The order of the low levels of He₄H₂⁸⁺ (line, R = 1.25 bohr)

Two electrons move in the continuum around fixed nuclei: He(1), H(1), He(2), He(3), He(4) and H(2) lie on a line in that order, with spacing R, where R = 1.25. In atomic units Ĥ = h₁ + h₂ + 1/r₁₂, with h = −∇²/2 − 2/r_He(1) − 1/r_H(1) − 2/r_He(2) − 2/r_He(3) − 2/r_He(4) − 1/r_H(2). Energies omit the nuclear repulsion, 3·2/1.25 + 2·4/1.25 + 2·2/2.5 + 2·4/2.5 + 2·2/3.75 + 4/3.75 + 1/5 + 4/5 + 2/6.25 ≈ 19.453. The point group is C∞v, of whose rotations about the z axis only multiples of 45° are used to sort the states. Levels are numbered 1¹Σ⁺, 2¹Σ⁺, … in each sector. How much of their order can be proved?

Bounds are rounded outwards (lower ones down, upper ones up). Gaps come from the printed numbers.

The states of h below −2.66 are counted by the eigenvalues above 1 of its Birman–Schwinger kernel. Expanding that in 2310 Sturmians, with a bound on the rest, shows that eigenvalue number 17 is at most 0.967, so there are only 16: 8×σ + 3×π + δ. Gaussian orbitals |i⟩ approximate those, and 3×π + 5×σ more allow for correlation. Bounds on their residuals prove h ≥ Σ eᵢ|i⟩⟨i| − 2.66(1 − P), where P projects on all 27. These are the main ones used below, with their radius about the centre of charge, their mean inverse distance from each kind of centre (which shows where they sit) and their e:

orbital | √⟨r²⟩ | ⟨1/r_He(1)⟩ | ⟨1/r_H(1)⟩ | ⟨1/r_He(2)⟩ | ⟨1/r_He(3)⟩ | ⟨1/r_He(4)⟩ | ⟨1/r_H(2)⟩ | e
1σ | 1.09 | 0.30 | 0.49 | 1.17 | 1.70 | 0.82 | 0.39 | −6.761
2σ | 1.52 | 0.33 | 0.62 | 1.35 | 0.89 | 1.15 | 0.47 | −5.974
3σ | 1.98 | 0.51 | 0.69 | 0.72 | 1.02 | 1.19 | 0.54 | −5.186
4σ | 2.60 | 1.50 | 0.88 | 0.68 | 0.55 | 0.44 | 0.27 | −4.819

Without repulsion a configuration has its bare energy, the sum of its e. A state with an electron outside P is only known to lie above −6.761 − 2.66 = −9.421, a ceiling on every bound from these orbitals. Bazley's projection restores part of the repulsion: by Cauchy–Schwarz, 1/r₁₂ is at least the operator that is (Q r₁₂ Q)⁻¹ on a set Q of configurations and 0 elsewhere, so that replacement lowers every level. Here Q holds all 729 products, and the true Ĥ in the same space gives upper bounds (60 s). Each gap is relative to the level's distance below the one-electron ion at −6.759.

level | leading configuration (uncertified) | its bare energy | lower | upper | gap
1¹Σ⁺ | (1σ)² 92% | −6.761 − 6.761 = −13.522 | −12.594 | −12.548 | 0.79%
1³Σ⁺ | 1σ 2σ 98% | −6.761 − 5.974 = −12.735 | −12.169 | −12.159 | 0.19%
2¹Σ⁺ | 1σ 2σ 90% | −6.761 − 5.974 = −12.735 | −11.807 | −11.754 | 1.1%
2³Σ⁺ | 1σ 3σ 80% | −6.761 − 5.186 = −11.947 | −11.434 | −11.423 | 0.24%
3¹Σ⁺ | 1σ 3σ 53% | −6.761 − 5.186 = −11.947 | −11.388 | −11.357 | 0.67%
4¹Σ⁺ | (2σ)² 57% | −5.974 − 5.974 = −11.948 | −11.229 | −11.193 | 0.81%
3³Σ⁺ | 1σ 4σ 78% | −6.761 − 4.819 = −11.580 | −11.125 | −11.108 | 0.39%
5¹Σ⁺ | 1σ 3σ 35% | −6.761 − 5.186 = −11.947 | −10.829 | −10.738 | 2.3%
4³Σ⁺ | 2σ 3σ 91% | −5.974 − 5.186 = −11.160 | −10.687 | −10.674 | 0.33%

The same calculation puts every other level at −10.503 or above, so exactly 5·1 + 4·3 = 17 states lie lower, counting each level's spin and spatial degeneracy. The proved order is 1¹Σ⁺ < 1³Σ⁺ < 2¹Σ⁺ < 2³Σ⁺ < 3¹Σ⁺ < 4¹Σ⁺ < 3³Σ⁺ < 5¹Σ⁺ < 4³Σ⁺.

Separate Temple–Lehmann bounds with correlated Gaussians narrow 1¹Σ⁺ to [−12.55417, −12.55277] and 1³Σ⁺ to [−12.16138, −12.15991].

Where one configuration makes up at least half of both a triplet and a singlet of the same symmetry, the best of these enclosures test Hund's rule. The means are those of the pure configuration in each spin:

configuration | levels | ⟨r₁₂⟩ | ⟨1/r₁₂⟩ | singlet − triplet | lower level
1σ 2σ | 1³Σ⁺, 2¹Σ⁺ | 1.93, 1.21 | 0.600, 1.12 | [0.35291, 0.40738] | triplet
1σ 3σ | 2³Σ⁺, 3¹Σ⁺ | 2.00, 1.86 | 0.598, 0.903 | [0.035, 0.077] | triplet